Bounds on ground-state correlations in the extended Hubbard model on a chain with four-rings and three sites per cell at n = 1

Spin-½ electrons move on an infinite one-dimensional lattice with sites A, B and C in each cell. Each cell's bonds, with the far end's cell offset in brackets, are of three types:
  α: A–B, A–C
  β: A–A(1)
  γ: B–C(1)
Coordination numbers are 4 for A, and 2 for B and C.

  H = Σ_bonds [−t T_ij + V q_i q_j] + Σ_sites (U/2) q_i²,

with T_ij = Σ_σ (c†_iσ c_jσ + h.c.) and q_i = n_i − 1. Here t = 1, V = 0.5 and U = 8. There is n = 1 electron per site, and e is the ground-state energy per site. What can be proved about ⟨q(A0)²⟩ and ⟨T(A0,A1)⟩ and about other local means, in any ground state averaged over the translations and point symmetries of H? Sites are named by position, so B1 is site B of cell 1.

Bounds and proved ranges are rounded outwards (lower ends down, upper ends up). Percentages and ratios come from the printed numbers.

Averaging also over spin rotations and the particle–hole symmetry changes none of the means bounded here. The state's expectation values (moments) have the given density, and obey four more kinds of constraint. Minimizing and maximizing a mean over all symmetric moments that do so is a semidefinite program, whose dual certifies the range.

Positivity: ⟨O†O⟩ ≥ 0 for every O on one bond, and for all linear combinations of the following. Operators are taken from windows: those of radius 0 to 3, counted in bonds, around the site B0 hold 1, 3, 6 and 11 sites. The largest supplies c_i; b_i. That of radius 2 supplies S_i; {n_i, n_i²}; c_i c_i; c†_i c_j; c_i c_j; q_i c_j; S_i c_j; c†_i c_j c_j; S_i S_j; S_i c_l. Here a pair i, j is a bond; l is two bonds from i; b_iσ = (2n_i,−σ − 1)c_iσ; S is the spin. Adjoints and all spin components are included. Positivity is also imposed for all O on the sites A0 B0 A1 C1. These involve 755 moments and give e ≥ −0.4352.

Energy: a ground state lies below every trial state. Uncorrelated sites, filled at random so as to minimize just the on-site terms, have energy 0. A Hartree–Fock state in a doubled cell (local spins up to 0.47, hardly any net spin) gives e ≤ −0.3367. Matrix-product states of bond dimension 16, 40 and 100 give e ≤ −0.4000, −0.4061 and −0.4065. So the moments' energy is held below −0.4065.

Stationarity: ⟨[H, O]⟩ = 0 for every number-conserving O. A search among O of low degree gave 14 independent equations with no new moments, raising the bound to −0.4325.

Stability: the state is a ground state of H − μN for some chemical potential μ, so ⟨O†[H − μN, O]⟩ ≥ 0. This is imposed for linear combinations of one-site operators from the window of radius 2. Particle–hole symmetry allows μ = 0, so they may add or remove particles. For Hermitian O it is the sum rule ⟨[O, [H, O]]⟩ ≥ 0:
  O = q(A0) gives 2⟨T(A0,B0)⟩ + 2⟨T(A0,A1)⟩ ≥ 0.

The table has the proved ranges as constraints are added, and then as some are weakened again.
constraints | ⟨q(A0)²⟩ | ⟨T(A0,A1)⟩ | seconds
single bonds and energy | 0.003 to 0.776 | −1.585 to 2.000 | 0.1
positivity and energy | 0.060 to 0.214 | 0.208 to 0.891 | 4
+ stationarity | 0.094 to 0.163 | 0.254 to 0.769 | 4
+ stability | 0.094 to 0.163 | 0.254 to 0.769 | 4
all four, with the mean-field ceiling −0.3367 | 0.062 to 0.234 | 0.030 to 0.936 | 4
no energy ceiling | 0.000 to 0.312 | −0.147 to 1.049 | 4
no energy ceiling and no stability | 0.000 to 1.000 | −1.152 to 1.155 | 3
For ⟨q(A0)²⟩, stationarity narrows the range by 55%. With no ceiling it is 4.5 times as wide, and there stability cuts 69% of the range. For ⟨T(A0,A1)⟩, stationarity narrows the range by 25%. With no ceiling it is 2.3 times as wide, and there stability cuts 48% of the range.

With all constraints, and P_ij = c†_i↑ c†_i↓ c_j↓ c_j↑ + h.c., the proved ranges are these, beside uncertified values.
mean | bonds apart | proved range | best trial state | mean field
⟨q(A0)²⟩ | 0 | 0.094 to 0.163 | 0.113 | 0.116
⟨q(B0)²⟩ | 0 | 0.059 to 0.098 | 0.074 | 0.062
⟨T(A0,A1)⟩ | 1 | 0.254 to 0.769 | 0.467 | 0.461
⟨T(B0,C1)⟩ | 1 | 0.436 to 0.864 | 0.700 | 0.497
⟨T(A0,B0)⟩ | 1 | 0.301 to 0.710 | 0.519 | 0.479
⟨S(A0)·S(B0)⟩ | 1 | −0.435 to −0.110 | −0.305 | −0.226
⟨S(B0)·S(C1)⟩ | 1 | −0.662 to −0.171 | −0.492 | −0.242
⟨S(A0)·S(A1)⟩ | 1 | −0.413 to −0.052 | −0.247 | −0.212
⟨S(A0)·S(C1)⟩ | 2 | 0.030 to 0.208 | 0.176 | 0.205
⟨S(C0)·S(A1)⟩ | 2 | −0.254 to 0.214 | 0.120 | 0.205
⟨q(A0) q(B0)⟩ | 1 | −0.045 to −0.013 | −0.028 | −0.029
⟨q(A0) q(A1)⟩ | 1 | −0.079 to 0.008 | −0.024 | −0.027
⟨q(B0) q(C1)⟩ | 1 | −0.055 to −0.024 | −0.041 | −0.031
⟨P(A0,B0)⟩ | 1 | 0.011 to 0.045 | 0.028 | 0.029
⟨P(A0,A1)⟩ | 1 | −0.008 to 0.069 | 0.024 | 0.027
⟨P(B0,C1)⟩ | 1 | 0.024 to 0.054 | 0.041 | 0.031

The sign of the spin correlation is antiferromagnetic for ⟨S(A0)·S(B0)⟩, ⟨S(B0)·S(C1)⟩ and ⟨S(A0)·S(A1)⟩, and ferromagnetic for ⟨S(A0)·S(C1)⟩, and left open for ⟨S(C0)·S(A1)⟩. The ranges exclude none of the mean-field values. The energy itself is known to 6.4% of the 0.4065 gained over the uncorrelated sites: −0.4325 ≤ e ≤ −0.4065.